The order of the low levels of two electrons on charges 1, 1, 1/2 and 1 (line, R = 2 bohr)

Two electrons move in the continuum around fixed point charges: X(1), X(2), X(3) and X(4) lie on a line in that order, with spacing R, where R = 2. In atomic units Ĥ = h₁ + h₂ + 1/r₁₂, with h = −∇²/2 − 1/r_X(1) − 1/r_X(2) − (1/2)/r_X(3) − 1/r_X(4). Energies omit the Coulomb energy among the centres, 2·(1/2)/2 + 1/2 + (1/2)/4 + 1/4 + 1/6 ≈ 1.542. The point group is C∞v, of whose rotations about the z axis only multiples of 45° are used to sort the states. Levels are numbered 1¹Σ⁺, 2¹Σ⁺, … in each sector. How much of their order can be proved?

Bounds are rounded outwards (lower ones down, upper ones up). Gaps come from the printed numbers.

The states of h below −0.318 are counted by the eigenvalues above 1 of its Birman–Schwinger kernel. Expanding that in 1540 Sturmians, with a bound on the rest, shows that eigenvalue number 26 is at most 0.974, so there are only 25: 9×σ + 5×π + 2×δ + φ. Gaussian orbitals |i⟩ approximate those, and δ + 5×σ + 3×π more allow for correlation. Bounds on their residuals prove h ≥ Σ eᵢ|i⟩⟨i| − 0.318(1 − P), where P projects on all 38. These are the main ones used below, with their radius about the centre of charge, their mean inverse distance from each kind of centre (which shows where they sit) and their e:

orbital | √⟨r²⟩ | ⟨1/r_X(1)⟩ | ⟨1/r_X(2)⟩ | ⟨1/r_X(3)⟩ | ⟨1/r_X(4)⟩ | e
1σ | 1.98 | 0.63 | 0.99 | 0.48 | 0.25 | −1.5229
2σ | 2.85 | 0.40 | 0.37 | 0.63 | 0.73 | −1.2381
3σ | 3.07 | 0.68 | 0.54 | 0.40 | 0.50 | −1.0407
1π | 3.00 | 0.33 | 0.43 | 0.37 | 0.26 | −0.7978
4σ | 3.5 | 0.34 | 0.51 | 0.47 | 0.44 | −0.7054
5σ | 4.1 | 0.29 | 0.30 | 0.39 | 0.27 | −0.6167

Without repulsion a configuration has its bare energy, the sum of its e. A state with an electron outside P is only known to lie above −1.5229 − 0.318 = −1.8409, a ceiling on every bound from these orbitals. Bazley's projection restores part of the repulsion: by Cauchy–Schwarz, 1/r₁₂ is at least the operator that is (Q r₁₂ Q)⁻¹ on a set Q of configurations and 0 elsewhere, so that replacement lowers every level. Here Q holds all 1444 products, and the true Ĥ in the same space gives upper bounds (13 s). Each gap is relative to the level's distance below the one-electron ion at −1.522.

level | leading configuration (uncertified) | its bare energy | lower | upper | gap
1¹Σ⁺ | (1σ)² 62% | −1.5229 − 1.5229 = −3.0458 | −2.555 | −2.544 | 1.1%
1³Σ⁺ | 1σ 2σ 94% | −1.5229 − 1.2381 = −2.7610 | −2.493 | −2.490 | 0.31%
2¹Σ⁺ | 1σ 2σ 57% | −1.5229 − 1.2381 = −2.7610 | −2.396 | −2.381 | 1.7%
2³Σ⁺ | 1σ 3σ 92% | −1.5229 − 1.0407 = −2.5636 | −2.231 | −2.225 | 0.85%
3¹Σ⁺ | (2σ)² 45% | −1.2381 − 1.2381 = −2.4762 | −2.141 | −2.127 | 2.3%
4¹Σ⁺ | 1σ 3σ 46% | −1.5229 − 1.0407 = −2.5636 | −2.056 | −2.037 | 3.7%
3³Σ⁺ | 2σ 3σ 93% | −1.2381 − 1.0407 = −2.2788 | −2.032 | −2.027 | 0.99%
1³Π | 1σ 1π 87% | −1.5229 − 0.7978 = −2.3207 | −2.012 | −2.008 | 0.82%
1¹Π | 1σ 1π 72% | −1.5229 − 0.7978 = −2.3207 | −1.986 | −1.980 | 1.3%
4³Σ⁺ | 1σ 4σ 82% | −1.5229 − 0.7054 = −2.2283 | −1.938 | −1.931 | 1.7%
5¹Σ⁺ | 1σ 5σ 69% | −1.5229 − 0.6167 = −2.1396 | −1.904 | −1.899 | 1.3%
5³Σ⁺ | 1σ 5σ 68% | −1.5229 − 0.6167 = −2.1396 | −1.903 | −1.899 | 1.1%

The same calculation puts every other level at −1.890 or above, so exactly 5·1 + 1·2 + 5·3 + 1·6 = 28 states lie lower, counting each level's spin and spatial degeneracy. The proved order is 1¹Σ⁺ < 1³Σ⁺ < 2¹Σ⁺ < 2³Σ⁺ < 3¹Σ⁺ < 4¹Σ⁺ < 3³Σ⁺ < 1³Π < 1¹Π < 4³Σ⁺ < {5¹Σ⁺, 5³Σ⁺}, with overlapping enclosures in braces. Repulsion puts 3³Σ⁺ below 1¹Π, although 2σ 3σ starts 0.0419 above 1σ 1π.

Separate Temple–Lehmann bounds with correlated Gaussians narrow 1¹Σ⁺ to [−2.546087, −2.545923], 1³Σ⁺ to [−2.4908691, −2.4908202] and 1³Π to [−2.009716, −2.009285].

Where one configuration makes up at least half of both a triplet and a singlet of the same symmetry, the best of these enclosures test Hund's rule. The means are those of the pure configuration in each spin:

configuration | levels | ⟨r₁₂⟩ | ⟨1/r₁₂⟩ | singlet − triplet | lower level
1σ 2σ | 1³Σ⁺, 2¹Σ⁺ | 3.91, 3.19 | 0.295, 0.431 | [0.0948202, 0.1098691] | triplet
1σ 1π | 1³Π, 1¹Π | 3.37, 3.01 | 0.349, 0.431 | [0.023285, 0.029716] | triplet
1σ 5σ | 5³Σ⁺, 5¹Σ⁺ | 4.31, 4.27 | 0.278, 0.305 | [−0.005, 0.004] | undecided